Two-sided bounds for a Dirac particle in a Woods–Saxon well

In the continuum in three dimensions (ħ = c = 1, unit mass), the radial Dirac equations are G′ + κG/r = (1 + E − V)F and F′ − κF/r = (1 − E + V)G, with V = −0.8/(1 + e^(r − 6)). Bound the lowest level above −1 for κ = −3 (3d5/2), κ = 2 (3d3/2) and κ = −4 (4f7/2). Errors are relative to the binding energy 1 − E.

Bounds are rounded outwards (lower ones down, upper ones up). Errors come from the printed numbers.

Eliminating F shows that Q = ∫[(G′ + κG/r)²/(1 + E − V) + (1 − E + V)G²] dr vanishes on an eigenfunction. Its denominator is positive for E > −1, as V ≤ 0. Completing the square with any guess y(r) for −F/G gives Q ≥ ∫(1 + y²)(L − E)G² dr, where L = V + (1 − y² + y′ − 2κy/r)/(1 + y²). So E ≥ inf L. Since Q falls as E rises, any G with Q < 0 at a trial energy under 1 puts a level below it (Talman's minimax). Averages are taken in G². From a simple start, and with coefficients from convex optimization, each step adds the term that does best and can be rounded and proved in interval arithmetic, with near ties going to the shorter formula. A few of the others, picked by rank, are compared with it, using unrounded and uncertified optima. The tables give L at a few radii, the lower bound's error, and the time to round and prove it. Errors are measured from the middle of a validated node count's interval.

Take κ = −3 (3d5/2).
1. With y = 0.3, L = V + (0.91 + 1.8/r)/1.09 ≥ 0.541, tightest at r ≈ 4.2.
2. Adding r e^(−0.5r) removes 48% of the error. That gain would be 81% as large with r/(400 + r²) and 21% with r/(25 + r²). With y = 0.5 − 0.4r e^(−0.5r), y′ + 6y/r = 3/r + 0.2(r − 14)e^(−0.5r) and L ≥ 0.59, tightest at r ≈ 4.1.
3. Adding r/(4 + r²) removes 71% of the error. That gain would be 94% as large with r/(20 + r) and 26% with e^(−0.5r). With y = 0.2 − 2.08r e^(−0.5r) + 6.22r/(4 + r²), y′ + 6y/r = 1.2/r + 1.04(r − 14)e^(−0.5r) + 6.22(28 + 5r²)/(4 + r²)² and L ≥ 0.628, tightest at r ≈ 3.3, 4.7 and 13.
A node count gives 0.643285 < E < 0.643286.
step | L(2) | L(3.1) | L(4.2) | L(5.5) | L(7) | error | time
1 | 0.875 | 0.609 | 0.542 | 0.637 | 0.856 | 29% | 20 ms
2 | 0.725 | 0.614 | 0.591 | 0.660 | 0.820 | 15% | 0.1 s
3 | 0.760 | 0.629 | 0.631 | 0.639 | 0.694 | 4.3% | 0.2 s
G = r³ e^(−0.8r) has ⟨V⟩ ≈ −0.60911 and ⟨0.8²/(1.674 − V)⟩ ≈ 0.28270, whose sum is below −0.326, so E ≤ 0.674 (8.6%). G = r³ e^(−0.092r²) has ⟨V⟩ ≈ −0.6475644 and ⟨(0.184r)²/(1.64393 − V)⟩ ≈ 0.2914852, whose sum is below −0.35607, so E ≤ 0.64393 (0.18%). The Schrödinger equation gives about 0.6690, rest mass included, which these bounds exclude even without the node count.

Take κ = 2 (3d3/2).
1. With y = −2.1/r + 0.3, y′ − 4y/r = 10.5/r² − 1.2/r and L ≥ 0.533, tightest at r ≈ 4.3.
2. Adding r/√(25 + r²) removes 65% of the error. That gain would be 97% as large with r e^(−0.5r). With y = −1/r − 0.89 + 1.39r/√(25 + r²), y′ − 4y/r = 5/r² + 3.56/r − 1.39(75 + 4r²)/(25 + r²)^(3/2) and L ≥ 0.592, tightest at r ≈ 4.0.
3. Adding r/(1 + r) removes 42% of the error. That gain would be 92% as large with 1/(2 + r). With y = −2/r + 3 + 3.49r/√(25 + r²) − 6.144r/(1 + r), y′ − 4y/r = 10/r² − 12/r − 3.49(75 + 4r²)/(25 + r²)^(3/2) + 6.144(3 + 4r)/(1 + r)² and L ≥ 0.605, tightest at r ≈ 2.6 and 4.8.
A node count gives 0.623250 < E < 0.623251.
step | L(2) | L(2.9) | L(4.1) | L(5.4) | L(7) | error | time
1 | 0.790 | 0.637 | 0.536 | 0.605 | 0.828 | 24% | 70 ms
2 | 0.607 | 0.593 | 0.593 | 0.639 | 0.784 | 8.3% | 0.2 s
3 | 0.639 | 0.609 | 0.613 | 0.616 | 0.704 | 4.8% | 0.3 s
G = r³ e^(−0.79r) has ⟨V⟩ ≈ −0.60281 and ⟨(5/r − 0.79)²/(1.655 − V)⟩ ≈ 0.25772, whose sum is below −0.345, so E ≤ 0.655 (8.4%). G = r³ e^(−0.089r²) has ⟨V⟩ ≈ −0.6393003 and ⟨(5/r − 0.178r)²/(1.62389 − V)⟩ ≈ 0.2631850, whose sum is below −0.37611, so E ≤ 0.62389 (0.17%).

Take κ = −4 (4f7/2).
1. With y = 0.4, L = V + (0.84 + 3.2/r)/1.16 ≥ 0.682, tightest at r ≈ 4.6.
2. Adding r/(100 + r²) removes 46% of the error. That gain would be 83% as large with r e^(−0.1r). The constant drops out. With y = 10r/(100 + r²), y′ + 8y/r = 10(900 + 7r²)/(100 + r²)² and L ≥ 0.729, tightest at r ≈ 4.7.
3. Adding r/(25 + r²) removes 33% of the error. That gain would be 71% as large with r e^(−0.2r). With y = 14.6r/(100 + r²) − 2.1r/(25 + r²), y′ + 8y/r = 14.6(900 + 7r²)/(100 + r²)² − 2.1(225 + 7r²)/(25 + r²)² and L ≥ 0.747, tightest at r ≈ 4.5.
A node count gives 0.783878 < E < 0.783879.
step | L(2) | L(3.6) | L(4.7) | L(6) | L(8) | error | time
1 | 1.318 | 0.757 | 0.682 | 0.784 | 0.974 | 47% | 20 ms
2 | 0.970 | 0.787 | 0.729 | 0.796 | 0.925 | 25% | 60 ms
3 | 0.788 | 0.763 | 0.749 | 0.816 | 0.909 | 17% | 0.1 s
G = r⁴ e^(−0.92r) has ⟨V⟩ ≈ −0.55400 and ⟨0.92²/(1.808 − V)⟩ ≈ 0.36152, whose sum is below −0.192, so E ≤ 0.808 (11%). G = r⁴ e^(−3.09√(r² + 225)) has ⟨V⟩ ≈ −0.5952797 and ⟨(3.09r/√(225 + r²))²/(1.78476 − V)⟩ ≈ 0.3800371, whose sum is below −0.21524, so E ≤ 0.78476 (0.41%).

Without the node counts, the best bounds above put E(2) − E(−3) between −0.039 and −0.004, which fixes the sign of this spin–orbit splitting, and E(−4) − E(2) between 0.123 and 0.180.